30 + 12 unequal charges on the sphere S² with the Gaussian core exp(−3r²)

42 classical particles lie on the unit sphere in ℝ³: 30 of kind A with charge q = 1 and 12 of kind B with charge q = 4. A pair at chord distance r has the energy qq′ times exp(−3r²). Enclose the lowest total energy E₀.

Bounds are rounded outwards (lower ones down, upper ones up). Unless stated otherwise, gaps come from the printed bounds, and shares of the gap are rounded so that they add up.

With t = x·y = 1 − r²/2, two unit charges have f(t) = exp(6t − 6). The zonal polynomials of S² are P₁ = t, P₂ = (3t² − 1)/2, P₃ = (5t³ − 3t)/2, P₄ = (35t⁴ − 30t² + 3)/8, … By the addition theorem, Σ_ij z_i z_j P_k(t_ij) ≥ 0 for any weights z.

First take z = q. Then any h = Σ c_k P_k ≤ f with c₁, c₂, … ≥ 0 gives E₀ ≥ [6084c₀ − 222h(1)]/2, as Σq = 78 and Σq² = 222. That is the Delsarte–Yudin problem for M = 1014/37 ≈ 27.405 equal particles. If their low multipoles vanished, a particle's partners would have Σ t^j = M⟨t^j⟩ − 1, with the uniform average ⟨t^j⟩, that is −1, 8.1351, −1, 4.4811, −1, 2.9151, … The best h of degree m touches f at the nodes t of their Gauss or Radau rule, with weights w, and proves 111 Σ w f. The table skips some m, and uses the unrounded t and w.
m | t (w) | f(t) | lower bound
1 | −0.038 (26.41) | 0.001975 | 5
2 | −1 (6.57), 0.281 (19.83) | 6.144×10⁻⁶, 0.01337 | 29
3 | −0.597 (13.09), 0.511 (13.32) | 6.916×10⁻⁵, 0.05320 | 78.7
4 | −1 (2.89), −0.326 (13.35), 0.614 (10.17) | 6.144×10⁻⁶, 0.0003508, 0.09852 | 111.6
5 | −0.789 (7.14), −0.060 (11.5), 0.686 (7.76) | 2.183×10⁻⁵, 0.001727, 0.1519 | 133.1
8 | −1 (0.77), −0.794 (4.68), −0.342 (7.45), 0.236 (7.91), 0.745 (5.6) | 6.144×10⁻⁶, 2.112×10⁻⁵, 0.0003190, 0.01019, 0.2160 | 143.42

A single h touches f at the same t for all pairs, whatever their charges. Instead give pairs of the kinds a and b their own h_ab = c_ab + Σ G_k[a, b] P_k ≤ f. If the matrices G_k are positive semidefinite, each multipole term T_k = ½ Σ_ij q_i q_j G_k[a_i, a_j] P_k(t_ij) is nonnegative, and E is a constant plus Σ_pairs qq′(f − h_ab) + Σ T_k. A certificate of degree 4, checked in interval arithmetic, is
h_AA = 0.0586 + 0.1771 P₁ + 0.1961 P₂ + 0.1579 P₃ + 0.0803 P₄
h_AB = 0.0571 + 0.1557 P₁ + 0.1686 P₂ + 0.1243 P₃ + 0.0543 P₄
h_BB = 0.0531 + 0.1369 P₁ + 0.145 P₂ + 0.0996 P₃ + 0.0384 P₄
The G_k pass an exact positivity test, with determinants 2.5×10⁻⁶, 8.5×10⁻⁶, 0.00028, 0.00014. The constant is qq′c_ab for each pair, less ½q² Σ_k G_k[a, a] for each particle:
E₀ ≥ 435 × 0.0586 + 1440 × 0.0571 + 1056 × 0.0531 − 15 × 0.6114 − 96 × 0.4199 = 114.3072.

Semidefinite programs give the best certificates. The middle columns are the dual optimum's nearest shell with at least 0.05 partners, as t (partners), and are uncertified.
degree | A around A | A around B | B around B | lower bound | seconds
1 | 0.006 (29) | −0.03 (30) | −0.066 (11) | 5 | 0.1
2 | 0.341 (22.63) | 0.291 (21.85) | 0.242 (8.5) | 30 | 0.1
4 | 0.7 (13.39) | 0.621 (9.7) | 0.553 (4.96) | 114.4 | 0.1
7 | 0.866 (8.49) | 0.696 (3.96) | 0.65 (4.18) | 145.74 | 0.2
11 | 0.928 (4.31) | 0.675 (2.71) | 0.658 (4.49) | 146.509 | 0.4
18 | 1 (0.76) | 0.684 (2.62) | 0.657 (4.49) | 146.516 | 0.7
24 | 1 (0.73) | 0.685 (2.61) | 0.657 (4.49) | 146.517 | 1.6

The best of 800 numerical descents has its nearest pairs in these ranges (up to four in a row).
pairs | t (partners) | energy of all such pairs
A around A | 1 to 0.29 (14.8), 0.22 to 0.02 (2.47), −0.04 to −0.07 (2), −0.17 to −0.37 (1.93) | 56.184
A around B | 0.76 to 0.66 (4.33), 0.55 (0.17), 0.49 (0.83), 0.43 to 0.11 (6.08) | 46.255
B around B | 0.67 to 0.64 (3.67), 0.2 to 0.15 (0.67), 0.05 to 0.01 (1.33), −0.08 to −0.17 (2) | 44.519
So 146.517 ≤ E₀ ≤ 146.958. Relative to the correlation energy (the 97.29 saved over random positions), the gap is 3.6% with a single h of degree 8, and with matrices 146% at degree 1, 120% at 2, 33% at 4, 1.3% at 7, 0.46% at 11, 0.45% at 18 and 0.45% at 24.

From unrounded values, the last gap comes from f − h on AB pairs (25%), f − h on BB pairs (13%), T₅ (9%), f − h on AA pairs (9%) and other terms, each no larger (44% in all). In the degree-24 certificate, the top eigenvectors of G₁, G₂, …, times the charges, weight a B 3.78, 3.74, 3.63, 3.46, 3.09, 2.48, 1.27, −0.39 times as much as an A, against the charge ratio 4.